First stop band of a dielectric stack of six layers

An infinite stack of period 1 has thicknesses d = 0.3, 0.15, 0.25, 0.15, 0.05 and 0.1 and permittivities ε = 9, 6, 1, 4, 2 and 2.25. Let ν be the period over the vacuum wavelength, and λ = (2πν)². At normal incidence −(p u′)′ = λ w u, with p = 1 and w = ε. Bound the edges ν₁ and ν₂ of the first gap.

Bounds are rounded outwards (lower ones down, upper ones up). Percentages come from the printed numbers, and those after “at least” are rounded down.

The edges are the two lowest antiperiodic eigenvalues λⱼ = 1/xⱼ, and by Hadamard's theorem the period's transfer matrix has (2 + tr T)/4 = Π(1 − λxⱼ). A layer with r = d/p, m = wd and φ² = λrm multiplies (u, pu′) by [[cos φ, r sin φ/φ], [−λm sin φ/φ, cos φ]]. The running product T is a power series with exact rational coefficients, shown here cut short and rounded:

through layer | r | m | T₁₁ | T₁₂ | T₂₁ | T₂₂
1 | 0.3 | 2.7 | 1 − 0.405λ + 0.0273375λ² | 0.3 − 0.0405λ | −2.7λ + 0.3645λ² | 1 − 0.405λ + 0.0273375λ²
2 | 0.15 | 0.9 | 1 − 0.8775λ + 0.11922λ² | 0.45 − 0.124875λ | −3.6λ + 0.9315λ² | 1 − 0.7425λ + 0.097959λ²
3 | 0.25 | 0.25 | 1 − 1.8088λ + 0.38906λ² | 0.7 − 0.32717λ | −3.85λ + 1.2660λ² | 1 − 0.88625λ + 0.15372λ²
4 | 0.15 | 0.6 | 1 − 2.4313λ + 0.66935λ² | 0.85 − 0.49385λ | −4.45λ + 2.5335λ² | 1 − 1.3513λ + 0.39653λ²
5 | 0.05 | 0.1 | 1 − 2.6563λ + 0.80229λ² | 0.9 − 0.56358λ | −4.55λ + 2.7878λ² | 1 − 1.4388λ + 0.44937λ²
6 | 0.1 | 0.225 | 1 − 3.1225λ + 1.1127λ² | 1 − 0.71796λ | −4.775λ + 3.4375λ² | 1 − 1.6525λ + 0.59314λ²

The full, unrounded product has
(2 + tr T)/4 ≈ 1 − 1.19375 λ + 0.4264549 λ² − 0.06047492 λ³ + 0.004558195 λ⁴ − 0.0002124590 λ⁵ + …

The xⱼ are the Green's operator's eigenvalues, all positive, and Newton's identities give its traces sₙ = Σ xⱼⁿ:
s₁ = Σr Σm/4 = 1×4.775/4 = 1.19375
s₂ ≈ 1.19375 s₁ − 0.4264549 × 2 ≈ 0.5721293
s₃ ≈ 1.19375 s₂ − 0.4264549 s₁ + 0.06047492 × 3 ≈ 0.3553236
s₄ ≈ 1.19375 s₃ − 0.4264549 s₂ + 0.06047492 s₁ − 0.004558195 × 4 ≈ 0.2341394
s₅ ≈ 1.19375 s₄ − 0.4264549 s₃ + 0.06047492 s₂ − 0.004558195 s₁ + 0.0002124590 × 5 ≈ 0.1581948

Since x₁ ≤ s₁, ν₁ ≥ 0.145 (Lyapunov, Krein). The ratio sₙ/sₙ₋₁ bounds x₁ from below, being a weighted mean of the xⱼ. Likewise the roots of (s₃ − xs₂)(s₅ − xs₄) = (s₄ − xs₃)² are Ritz values, and bound x₁ and x₂ from below. From these s₂ to s₅, x² − 0.949303x + 0.180327 ≈ 0, so x₁ ≥ 0.68670 and x₂ ≥ 0.262. Each leaves less of s₅ for the other: x₁⁵ + x₂⁵ ≤ s₅, with x₂ ≤ x₁, gives x₁ ≤ 0.69050 and x₂ ≤ 0.354. The exact traces confirm all four. Without rounding, in terms of ν = 1/(2π√x), and ending at other traces, against a true gap of about 0.098144 (uncertified, from the roots of 2 + tr T):

last trace | ν₁ | ν₂ | share of the gap proved
1 | ≥ 0.145 | ≥ 0.206 | none
2 | [0.182, 0.230] | ≥ 0.217 | none
3 | [0.189, 0.202] | ≥ 0.227 | 25.5%
4 | [0.1908, 0.1948] | [0.241, 0.462] | 47.1%
5 | [0.19153, 0.19206] | [0.267, 0.311] | 76.4%
6 | [0.191672, 0.191717] | [0.2841, 0.2932] | 94.1%
7 | [0.1916851, 0.1916887] | [0.2887, 0.2904] | 98.8%
8 | [0.1916862, 0.1916866] | [0.28962, 0.28994] | 99.8%
9 | [0.1916863, 0.1916864] | [0.289793, 0.289849] | 99.96%

Nine traces take 34 ms and forbid 0.1916864 < ν < 0.289793, a band 41% as wide as its central frequency. By their upper bounds, the two edges supply at least 57% and 25% of s₁, and 92% and 7.7% of s₃. The travel time is Σ√(rm) ≈ 0.900 + 0.367 + 0.250 + 0.300 + 0.0707 + 0.150, so Bragg's condition gives ν ≈ 0.245, inside the gap.